Is there a gap in a qutrit chain with the moves 01 ↔ 22, 02 ↔ 10 and 11 ↔ 21?

Each site of an infinite chain has the states |0⟩, |1⟩, |2⟩, and H = Σhᵢ, where hᵢ acts on 2 consecutive sites as P₁ + P₂ + P₃ + P₄, with orthogonal projectors on
P₁: |01⟩ − 2|22⟩
P₂: 2|02⟩ − |10⟩
P₃: 2|11⟩ − 3|21⟩
P₄: the span of |12⟩, |20⟩
Bound Δ, the infimum of the positive spectrum over all finite defects and domain walls between zero-energy states.

All bounds are rounded outwards (lower ones down, upper ones up). The percentage width comes from the printed bounds, as does the percentage after “at least”, which is rounded down.

Up to period 3, the repeating pattern on which no term acts is 0.

Upper bounds. H maps a finite defect in such patterns only to other shapes and positions of it, and any positive level among these is at least Δ (z is the Bloch phase per step, tried at ±1). A search of hundreds of defects for low levels gave this example:
- …000 1 000… reaches more than 1000 shapes. Keeping 3, 10, 40, 200, 1000 of them, always adding the narrowest neighbour (widths up to 2, 3, 4, 6, 7), and minimizing ⟨H²⟩/⟨H⟩, which ignores zero modes, gives Δ ≤ 0.249, 0.230, 0.2268, 0.2258, 0.2258, the last at z = 1.

On 3 sites, h₁+h₂ splits the strings on which it acts into connected classes:
001 022 102 110 202 210: [[13,−26,0,0,0,0], [−26,104,−26,0,0,0], [0,−26,65,−26,0,0], [0,0,−26,33,0,−30], [0,0,0,0,117,−26], [0,0,0,−30,−26,58]]/65, characteristic polynomial (5x² − 10x + 1)(1625x⁴ − 6500x³ + 8125x² − 3250x + 64), eigenvalues 0.0208, (5 − 2√5)/5, 0.797, 1.20, …
002 010 220: [[4,−2,0], [−2,2,−2], [0,−2,9]]/5, characteristic polynomial (x − 1)(25x² − 50x + 4), eigenvalues (5 − √21)/5, 1, (5 + √21)/5
011 021 101 111 121 122 211 221: [[33,−30,0,0,0,0,0,−26], [−30,97,−26,0,0,0,0,0], [0,−26,26,0,0,−26,0,0], [0,0,0,40,−30,0,−30,0], [0,0,0,−30,110,0,0,0], [0,0,−26,0,0,117,0,0], [0,0,0,−30,0,0,65,−30], [−26,0,0,0,0,0,−30,97]]/65, eigenvalues 0.0627, 0.166, 0.340, 1, …
012 201 222: [[6,0,−2], [0,6,−2], [−2,−2,8]]/5, eigenvalues 4/5, 6/5, 2
020 100: [[9,−2], [−2,1]]/5, characteristic polynomial 5x² − 10x + 1, eigenvalues (5 − 2√5)/5, (5 + 2√5)/5
112 212: [[17,−6], [−6,22]]/13, eigenvalues 1, 2
120: 2
200: 1

Lower bounds. Let εₘ be the least nonzero level of m consecutive terms with open ends. Terms more than 1 apart commute, so their products are ≥ 0, and ‖h‖ ≤ 1. Squaring the block and adding its translates, as Knabe did, then gives Δ ≥ (mεₘ − 1)/(m − 1), which no length below makes positive. More flexibly, a semidefinite program makes Σᵢⱼhᵢhⱼ/(m − |i − j|) − γΣhᵢ/m + Y⊗1 − 1⊗Y ≥ 0 on the block, where Y acts on the excited states of m − 1 terms, within each class of strings that they connect. Over all translates Y cancels and only distant products are missing, so H² ≥ γH and Δ ≥ γ.
m | largest matrix | εₘ ≥ | in the class of | unknowns in Y | γ | seconds
2 | 8 | 0.0207 | 001 | 5 | fails (≈ −0.86) | 0.02
3 | 27 | 0.0618 | 0001 | 77 | 0.131 | 0.05
4 | 184 | 0.0728 | 00001 | 775 | 0.2172 | 0.8

What mattered at m = 4. Each version of that inequality is limited by a worst block state (uncertified), whose products at distance 0, 1, … add up to about the best γ, in units of its energy. With Y = 0 it has 1, 5, 50, 44% of its energy on successive terms, whereas Y forces equal shares.
version | % of its energy in the leading parts of h | products by distance | γ
Y = 0 | P₂: 55, P₁: 42, P₃: 2, P₄: 1 | 1.000, −1.265, 0.058, 0.003 | none
no products beyond distance 1 | P₄: 37, P₁: 31, P₂: 24, P₃: 8 | 1.000, −1.182 | none
full | P₄: 38, P₁: 29, P₂: 29, P₃: 4 | 1.000, −0.965, 0.163, 0.019 | 0.2172

So 0.2172 ≤ Δ ≤ 0.2258, a width of 3.8% of the upper bound. The level ε₄ ≤ 0.0729, with 3, 13, 47, 37% of its energy on successive terms, lies at least 66% below Δ: the ends put it inside the bulk gap.